A one-dimensional complex A₂B with contact forces

The real line holds two bosons A of mass 3 and charge −1 and one particle B of mass 2 and charge 6. H = Σpᵢ²/2mᵢ + Σgᵢⱼδ(xᵢ − xⱼ) over three pairs (ħ = 1), with the charges' products g(AA) = 1 and g(AB) = −6. Is A₂B stable, and where is the bottom E of its spectrum?

Decimal bounds, including those on the margin of stability, are rounded outwards (lower ones down, upper ones up). Percentages come from the printed bounds.

A pair of reduced mass μ has the cusp exp(−κ|x|), with κ = −μg: κ(AA) = −1 × 3/2 = −3/2 and κ(AB) = 6 × 6/5 = 36/5. So AB is bound at −½ × 36/5 × 6 = −108/5.

Hall–Post: the internal kinetic energy is the sum of the pairs' relative ones with weights (mᵢ + mⱼ)/8, and each weight divides that pair's energy. Dropping the AA repulsion leaves E ≥ −2 × (108/5)/(5/8) = −1728/25 = −69.1200.

Barta: E is at least the least Hψ/ψ of any positive ψ. The product ψ of the three cusps cancels every δ, and decays in each gap at the rate a = Σκ of the pairs spanning it. With vᵢ = −∂ᵢ ln ψ/mᵢ, the two orderings up to reflection have
ordering | a | v | Hψ/ψ = −Σ½mv² | probability
AAB | 57/10, 72/5 | −19/10, −29/10, 36/5 | −1083/200 − 2523/200 − 1296/25 = −6987/100 | 19/43
ABA | 57/10, 57/10 | −19/10, 0, 19/10 | −1083/200 − 1083/200 = −1083/100 | 24/43
The least value, in AAB, proves E ≥ −6987/100 = −69.8700. The probabilities go as 1/Πa, halved for ABA with no separate mirror image, and averaging gives E ≤ −31749/860 ≤ −36.9174.

The v need not be a gradient. Squaring ∂ᵢ + mᵢvᵢ proves E ≥ −max Σ½mv² whenever the separation speeds of two neighbours, before and after their exchange, add up to at least −2g: −2 for AA and 12 for AB. The optimum rounds to this, with v reversed and negated in mirror images.
ordering | v | Σ½mv²
AAB | −1.41, −2.41, 5.73 | 44.5272
ABA | −3.86, 0, 3.86 | 44.6988
In AAB, for instance, AA has 2 × (−1) = −2 and AB has 8.14 + 3.86 = 12 with ABA. Hence E ≥ −44.6988.

For an upper bound, let the rate in a gap depend freely on the two groups that it separates: a = 8 for A–AB and 12.9 for B–A₂.
ordering | probability | v | Σ½mv² | contacts Σga
AAB | 0.5536 | −8/3, −49/30, 6.45 | 56.27 | 8 − 77.4 = −69.4
ABA | 0.4464 | −8/3, 0, 8/3 | 21.33 | −48 − 48 = −96
The unrounded entries give E ≤ −40.5974, and sums of 3, 8 and 24 such functions, with identical particles told apart and then symmetrized, give −41.4776, −41.6992 and −41.7425 (0.82 s).

Against E ≤ −41.7425, relative gaps are 66% for Hall–Post, 67% for Barta and 6.8% for the unrounded v, whose bound is −44.5841 (5 ms). Dropping the AA repulsion lowers that to −48.000. Uncertified, the optimum's multipliers (and the trial state) give probability 0.669 (0.588) to AAB and 0.331 (0.412) to ABA, while ⟨δ⟩ is 2.83 (4.00) for AA and 7.67 (7.29) for AB.

Thresholds are −108/5 for A + AB and 0 for B + A₂. So A₂B is stable, by at least 20.1425 and at most 22.9841, against A + AB.